Stretching zero-point energy of butanal

Consider the 8 bonds to hydrogen of butanal (SMILES CCCC=O), with the dihedrals O–C–C–C near 0° and C–C–C–C near 180°, leaving out all other motion: 1 is C–H (1.124 Å, a = 2 Å⁻¹); 2 and 3 are C–H (1.108 Å, a = 1.95 Å⁻¹); 4 and 5 are C–H (1.103 Å, a = 1.95 Å⁻¹); 6 is C–H (1.101 Å, a = 1.94 Å⁻¹); 7 and 8 are C–H (1.103 Å, a = 1.94 Å⁻¹). With Δrᵢ a bond's extension and aᵢ its Morse parameter, let xᵢ = aᵢΔrᵢ ∈ ℝ, pᵢ = −i∂/∂xᵢ and yᵢ = 1 − exp(−xᵢ). Wilson's kinetic matrix and B3LYP/def2-SVP force constants, rounded and without couplings under 0.4%, give symmetric matrices g and f. In cm⁻¹, H = p·gp + y·fy, with

p·gp = 72.5p₁² + 68.9(p₂² + p₃² + p₄² + p₅²) + 68.2(p₆² + p₇² + p₈²) − 2.6p₂p₃ − 2.8p₄p₅ − 3.2(p₆p₇ + p₆p₈ + p₇p₈),
y·fy = 28600y₁² + 33300(y₂² + y₃²) + 34400(y₄² + y₅²) + 35300y₆² + 34900(y₇² + y₈²) + 550y₂y₃ + 540y₄y₅ + 380(y₆y₇ + y₆y₈ + y₇y₈).

Bound its lowest eigenvalue E. All claims are about this model, not about experiment.

Bounds, including any figure marked "at least", are rounded outwards (lower ones down, upper ones up); within lower bounds, ε and d·η/2 are rounded up, and the bonds' energies down. The percentages below come from the printed numbers.

Uncoupled, each bond would be a Morse oscillator with energy √(gᵢᵢfᵢᵢ) − gᵢᵢ/4, in all 1421.8403 + 2·1497.4928 + 2·1522.3074 + 1534.5492 + 2·1525.7332 = 12047.4563. Since |2gᵢⱼpᵢpⱼ| ≤ ε(gᵢᵢpᵢ² + gⱼⱼpⱼ²) for ε = |gᵢⱼ|/√(gᵢᵢgⱼⱼ), and likewise for f, paying for the cross terms leaves the shares (1, 0.981, 0.981, 0.979, 0.979, 0.952, 0.952, 0.952) of the gᵢᵢ and (1, 0.991, 0.991, 0.992, 0.992, 0.988, 0.988, 0.988) of the fᵢᵢ. So E ≥ 1421.84 + 2·1476.59 + 2·1500.31 + 1488.56 + 2·1480.01 = 11824.22, and with one quantum in bond 1 the next level is at least 14559.15.

Completing a square with any vector field F(x) gives p·gp ≥ div F − F·g⁻¹F. Take F = N(y − η) for a matrix N with diagonal d, so that div F = Σdᵢ(1 − yᵢ), and put η = f⁻¹d/2. What remains is a quadratic form, and

E ≥ tr N − d·η/2 whenever f − Nᵀg⁻¹N ⪰ 0.

For N = diag(1439.9, 1506.5, 1506.5, 1529.7, 1529.7, 1523, 1514.2, 1514.2) that matrix has the pivots 2.59, 349, 3.77, 424, 7.17, 1250, 933, 7.22, and E ≥ 12063.7 − 134.42. The choice N = √(gf) makes the matrix vanish. Its trace is half the sum of the harmonic frequencies 2879.9, 3013.1, 3033.6, 3045.2, 3059.6, 3098.0, 3113.0, 3125.7, which before their rounding is at least 12184.070. It has d = (1439.97, 1514.58, 1514.58, 1539.38, 1539.38, 1551.27, 1542.46, 1542.46) and η = (0.0252, 0.0226, 0.0226, 0.0222, 0.0222, 0.0217, 0.0219, 0.0219), whose unrounded values give d·η/2 ≤ 137.042.

From above, take the product of exp(−bᵢ(1 − mᵢ)xᵢ + bᵢyᵢ), with b = (19.86, 21.98, 21.98, 22.34, 22.34, 22.75, 22.62, 22.62) and means ⟨y⟩ = m = (0.0252, 0.0226, 0.0226, 0.0222, 0.0222, 0.0217, 0.0219, 0.0219). Its energy is 5954.87 (kinetic) + 5956.41 (variances) + 137.28 (m·fm). Ritz's method multiplies it by polynomials in y. Each distance below is to the best opposite bound, 12047.041203 or 12047.041205, relative to the anharmonic correction 137.042.

method | bound | distance | time
N diagonal | ≥ 11929.28 | 86% | 40 ms
N on bonds that meet (18 entries) | ≥ 12047.028 | 0.0096% | 40 ms
N full (64 entries) | ≥ 12047.028 | 0.0096% | 9 ms
degree 0 (1 function) | ≤ 12048.6 | 1.1% | 40 ms
degree 2 (45 functions) | ≤ 12047.065 | 0.017% | 40 ms
degree 4 (495 functions) | ≤ 12047.041241 | 2.8×10⁻⁵% | 60 ms
degree 6 (3003 functions) | ≤ 12047.041205 | 1.5×10⁻⁶% | 200 ms

Temple's inequality, with the variance 0.002294 at degree 6 and the next level's bound 14559.15, gives E ≥ 12047.041203. That beats the full N. So 12047.041203 ≤ E ≤ 12047.041205 for butanal, and the uncoupled value is too high by at least 0.41.

Forcing some entries of N to zero, and maximizing its trace again, shows what the 5 kinds of pair with the largest |NᵢⱼNⱼᵢ| are worth; the loss is the fall in the lower bound. Couplings are relative to the geometric mean of the diagonal, and the correlation of the y's is the Ritz state's.

pairs | bonds | in g | in f | correlation | loss
(6,7) (6,8) | C–H, C–H | −0.023 | 0.005 | −0.014 | 39
(7,8) | C–H, C–H | −0.023 | 0.005 | −0.014 | 27
(4,5) | C–H, C–H | −0.020 | 0.008 | −0.014 | 19
(2,3) | C–H, C–H | −0.019 | 0.008 | −0.013 | 16
(1,2) (1,3) | C–H, C–H | 0 | 0 | 0.000 | <0.3

For other masses, recalculate the full N, and the Ritz value at degree 6 with b and m adapted to the new g. A deuteron on bond 1 makes g₁₁ = 39.07 and 11672.494 ≤ E ≤ 11672.506. A deuteron on bond 2 makes g₂₂ = 37.12 and 11651.889 ≤ E ≤ 11651.902. A deuteron on bond 4 makes g₄₄ = 37.12 and 11645.278 ≤ E ≤ 11645.290. A deuteron on bond 6 makes g₆₆ = 36.75 and 11641.902 ≤ E ≤ 11641.915. A deuteron on bond 7 makes g₇₇ = 36.75 and 11644.247 ≤ E ≤ 11644.261. In this model deuterium therefore prefers bond 6 (C–H), by at least 2.3 cm⁻¹.

Gaps and ratios use the printed bounds unless stated. Intermediate decimals and uncertified values are each rounded from full precision. The final lower bound is from Temple's inequality.